Five pairs in 16 uncorrelated levels, with constant pairing

A grain has 16 twofold levels at ε₁, …, ε₁₆ = 0, 1.2, 3.5, 4.6, 4.9, 5.3, 5.3, 6, 8.4, 8.8, 9.7, 10.9, 12.4, 13.1, 13.8, 15. With b_i† creating a pair in level i and n_i = b_i†b_i = 0 or 1, H = Σ 2ε_i n_i − Σ G_ij b_i†b_j, where G_ij = 0.5 for all i and j. Bound the lowest energy E of 10 electrons that are all paired (4,368 states).

Bounds are rounded outwards (lower ones down, upper ones up). Gaps come from the printed numbers.

The best single filling of five levels gives E ≤ 28.4 − 2.5 = 25.9. Second-order perturbation theory lowers that by 0.5²/0.8 + 0.5²/0.8 + 0.5²/1.4 + 0.5²/1.4 + … (55 terms) ≈ 2.194, to 23.706, which the bounds below show to be over E. ⟨H⟩ is linear in the positive matrix P_ij = ⟨b_i†b_j⟩ of trace 5, and a single pair's energies are ≥ −1.21, 1.69, 5.80, 8.12, …, so E ≥ 5·(−1.21) = −6.05. Yang's cap of 5·12/16 = 15/4 on P's eigenvalues gives E ≥ (15/4)·(−1.21) + (5/4)·1.69 ≥ −2.43.

Projected BCS gives E ≤ 20.242 and diagonalization gives E ≤ 20.175, a gain of 5.725 on the single filling, and gaps are shares of that. Minimizing ⟨H⟩ under more and more conditions that every state obeys (⪰ 0 marks a Gram matrix) gives lower bounds:
(1) P ⪰ 0, ⟨n_i⟩ ≤ 1 and Σ⟨n_i⟩ = 5 (136 moments, 50 ms): E ≥ 5.620, gap 254%. This optimum has |P(1,2)| = 1.00, above √((1 − ⟨n₁⟩)(1 − ⟨n₂⟩)) = √((1 − 1.00)(1 − 1.00)), which (2) forbids.
(2) Holes, ⟨b_i b_j†⟩ ⪰ 0 (136 moments, 60 ms): E ≥ 15.267, gap 86%.
(3) Positive density matrices for all 120 sets of two levels (256 moments, 0.4 s): E ≥ 15.267, no gain to these digits.
(4) ⟨n_i n_j⟩ ⪰ 0 and Σ_j ⟨n_i n_j⟩ = 5⟨n_i⟩ (256 moments, 0.4 s): E ≥ 20.010, gap 2.9%.
(5) The 32 matrices ⟨m b_i†b_j + (1 − m) b_j b_i†⟩ ⪰ 0, with m = n_k or 1 − n_k and i, j ≠ k (256 moments, 0.5 s): E ≥ 20.010, no gain to these digits.
(6) Both halves of (5) separately, with Σ_(k≠i,j) ⟨n_k b_i†b_j⟩ = 4 P_ij for i ≠ j (1,936 moments, 4 s): E ≥ 20.021, gap 2.7%.
At (5), dropping (2) gives 19.994, (3) gives 15.625 and (4) gives 18.502.

Some of the moments at some of these optima (uncertified), beside the trial states':
optimum | (1) | (2) | (4) | projected BCS | diagonalization
⟨n₁⟩ | 1.00 | 0.80 | 0.94 | 0.94 | 0.94
⟨n₂⟩ | 1.00 | 0.64 | 0.91 | 0.91 | 0.92
⟨n₃⟩ | 1.00 | 0.50 | 0.77 | 0.76 | 0.76
⟨n₄⟩ | 0.47 | 0.50 | 0.57 | 0.56 | 0.56
⟨n₅⟩ | 0.38 | 0.50 | 0.49 | 0.49 | 0.49
⟨n₆⟩ | 0.30 | 0.50 | 0.37 | 0.39 | 0.38
⟨n₇⟩ | 0.30 | 0.50 | 0.37 | 0.39 | 0.38
⟨n₈⟩ | 0.20 | 0.50 | 0.24 | 0.25 | 0.25
⟨n₉⟩ | 0.08 | 0.14 | 0.08 | 0.08 | 0.08
⟨n₁₆⟩ | 0.02 | 0.03 | 0.02 | 0.01 | 0.01
P(5,1) | 0.62 | 0.31 | 0.12 | 0.13 | 0.13
P(5,4) | 0.42 | 0.50 | 0.26 | 0.29 | 0.29
P(5,6) | 0.33 | 0.50 | 0.32 | 0.29 | 0.29
P(5,7) | 0.33 | 0.50 | 0.32 | 0.29 | 0.29
P(5,16) | 0.09 | 0.11 | 0.07 | 0.07 | 0.07
P's top eigenvalue | 5.00 | 4.18 | 2.30 | 2.30 | 2.29

In all, E is 20.021 to 20.175, with the lower bound from step (6), whose own certificate isn't printed. Other sectors are bounded by separate runs of step (6) and of the trial states. A single electron added to level 6 blocks it and brings ε = 5.3, for an energy of 27.206 to 27.343, while 5 pairs have 20.021 to 20.175 and 6 have 29.766 to 29.934. The first minus the mean of the other two, an odd–even difference, is 2.151 to 2.450, so an unpaired electron in this level costs energy.